Counting the levels of the Cornell potential for bottom–charm mesons

In the continuum in three dimensions, H = −0.4∇² + V(r), in GeV and GeV⁻¹, for a reduced mass of 1.25, with V(r) = −0.4/r + 0.2r. For E = 1.8, 1.5 and 1, limit the number N(ℓ) of levels below E with angular momentum ℓ, and the total Σ(2ℓ + 1)N(ℓ).

Limits and their constants are rounded outwards to the digits shown (lower ones down, upper ones up), before being turned into whole counts. The tables' limits and the percentages come from the printed numbers.

In t = ln r, N(ℓ) counts the levels of −d²/dt² − q below −λ², where λ = ℓ + ½ and q = r²(E − V)/0.4. At E = 1.8, q = r + 4.5r² − 0.5r³, which peaks at r ≈ 6.1 and vanishes at 9.22. As q ≤ 60.06 ≤ 8.5², only ℓ ≤ 7 can count (Hardy). Each nodal interval needs its own share of ∫q₊^p dt, where q₊ = max(q, 0) (Bargmann for p = 1, otherwise Glaser–Martin–Grosse–Thirring):
∫q₊ dt ≈ 69.859, times 1/2, gives N ≤ 34.93/λ
∫q₊² dt ≈ 2802.3, times 3/16, gives N ≤ 525.5/λ³
∫q₊⁴ dt ≈ 6954500, times 945/8192, gives N ≤ 802300/λ⁷
∫√q₊ dt ≈ 14.482, times 2/π, gives N ≤ 9.22, as V is monotonic (Calogero–Cohn)
Solvable wells in t, with y ∝ r^b, give both limits. Morse's c + A(2y − y²) has ⌈(√A − √(λ² − c))/|b| − ½⌉ levels. A negative count means none. Interval arithmetic proves:
(a) Aimed at ℓ = 0, y = (r/6.1)² allows q ≥ 60(2y − y²), so N ≥ ⌈3.372 − λ/2⌉.
(b) Aimed at ℓ = 0, y = (r/6.1)^(3/2) allows q ≤ 0.06 + 60(2y − y²), so N ≤ ⌈4.664 − 2√(λ² − 0.06)/3⌉.
The table has the three integral limits that depend on λ, which are to be rounded down, and the lettered ones, which are to be rounded up. Then come the range that all the limits prove, Calogero and Cohn's included, and the true N from a validated node count.
ℓ | p=1 | p=2 | p=4 | (a) | (b) | proved | N
0 | 69.9 | 4210 | 103000000 | 3.12 | 4.38 | 4–5 | 4
1 | 23.3 | 156 | 47000 | 2.62 | 3.68 | 3–4 | 4
2 | 13.98 | 33.7 | 1320 | 2.12 | 3.01 | 3–4 | 3
3 | 9.98 | 12.3 | 125 | 1.62 | 2.34 | 2–3 | 2
4 | 7.77 | 5.77 | 21.5 | 1.12 | 1.67 | 2 | 2
5 | 6.36 | 3.16 | 5.27 | 0.62 | 1.01 | 1–2 | 1
6 | 5.38 | 1.92 | 1.64 | 0.12 | 0.34 | 1 | 1
7 | 4.66 | 1.25 | 0.61 | −0.38 | −0.33 | 0 | 0
The total, 87, is bracketed by 4 + 9 + 15 + 14 + 18 + 11 + 13 = 84 and 5 + 12 + 20 + 21 + 18 + 22 + 13 = 111. For ℓ ≤ 7, Bargmann alone allows 520, and all the integrals 235. Numerically, as λ rises from ½, N drops at λ ≈ 1.70, 3.45, 5.18 and 6.90. These have Σλ ≈ 17.23 and Σλ³ ≈ 513.5, which are 49% and 98% of their Lieb–Thirring limits, 34.93 and 525.5.

At E = 1.5, q = r + 3.75r² − 0.5r³, which peaks at r ≈ 5.1 and vanishes at 7.76. As q ≤ 36.32 ≤ 6.5², only ℓ ≤ 5 can count. The integrals are about 42.787, 1034.0, 937210 and 11.507, so N ≤ 21.40/λ, 193.9/λ³, 108200/λ⁷ and 7.33.
(a) Aimed at ℓ = 0, y = (r/5.1)² allows q ≥ 36(2y − y²), so N ≥ ⌈2.500 − λ/2⌉.
(b) Aimed at ℓ = 0, y = (r/5.1)^(3/2) allows q ≤ 0.01 + 37(2y − y²), so N ≤ ⌈3.556 − 2√(λ² − 0.01)/3⌉.
ℓ | p=1 | p=2 | p=4 | (a) | (b) | proved | N
0 | 42.8 | 1560 | 13900000 | 2.25 | 3.23 | 3–4 | 3
1 | 14.3 | 57.5 | 6340 | 1.75 | 2.56 | 2–3 | 3
2 | 8.56 | 12.5 | 178 | 1.25 | 1.90 | 2 | 2
3 | 6.12 | 4.53 | 16.9 | 0.75 | 1.23 | 1–2 | 1
4 | 4.76 | 2.13 | 2.90 | 0.25 | 0.56 | 1 | 1
5 | 3.90 | 1.17 | 0.72 | −0.25 | −0.11 | 0 | 0
The total, 38, is bracketed by 3 + 6 + 10 + 7 + 9 = 35 and 4 + 9 + 10 + 14 + 9 = 46.

At E = 1, q = r + 2.5r² − 0.5r³, which peaks at r ≈ 3.5 and vanishes at 5.37. As q ≤ 12.69 ≤ 4.5², only ℓ ≤ 3 can count. The integrals are about 15.607, 130.34, 14362 and 7.2406, so N ≤ 7.804/λ, 24.44/λ³, 1657/λ⁷ and 4.61.
(a) Aimed at ℓ = 2, y = (r/3.3)^(3/2) allows q ≥ −5.72 + 18(2y − y²), so N ≥ ⌈2.328 − 2√(λ² + 5.72)/3⌉.
(b) Aimed at ℓ = 0, y = (r/3.7)² allows q ≥ 12(2y − y²), so N ≥ ⌈1.232 − λ/2⌉.
(c) Aimed at ℓ = 0, y = (r/3.5)^(3/2) allows q ≤ 0.02 + 13(2y − y²), so N ≤ ⌈1.904 − 2√(λ² − 0.02)/3⌉.
ℓ | p=1 | p=2 | p=4 | (a) | (b) | (c) | proved | N
0 | 15.7 | 196 | 213000 | 0.69 | 0.98 | 1.59 | 1–2 | 2
1 | 5.21 | 7.25 | 96.99 | 0.44 | 0.48 | 0.91 | 1 | 1
2 | 3.13 | 1.57 | 2.72 | 0.02 | −0.02 | 0.25 | 1 | 1
3 | 2.23 | 0.58 | 0.26 | −0.50 | −0.52 | −0.42 | 0 | 0
The total, 10, is bracketed by 1 + 3 + 5 = 9 and 2 + 3 + 5 = 10.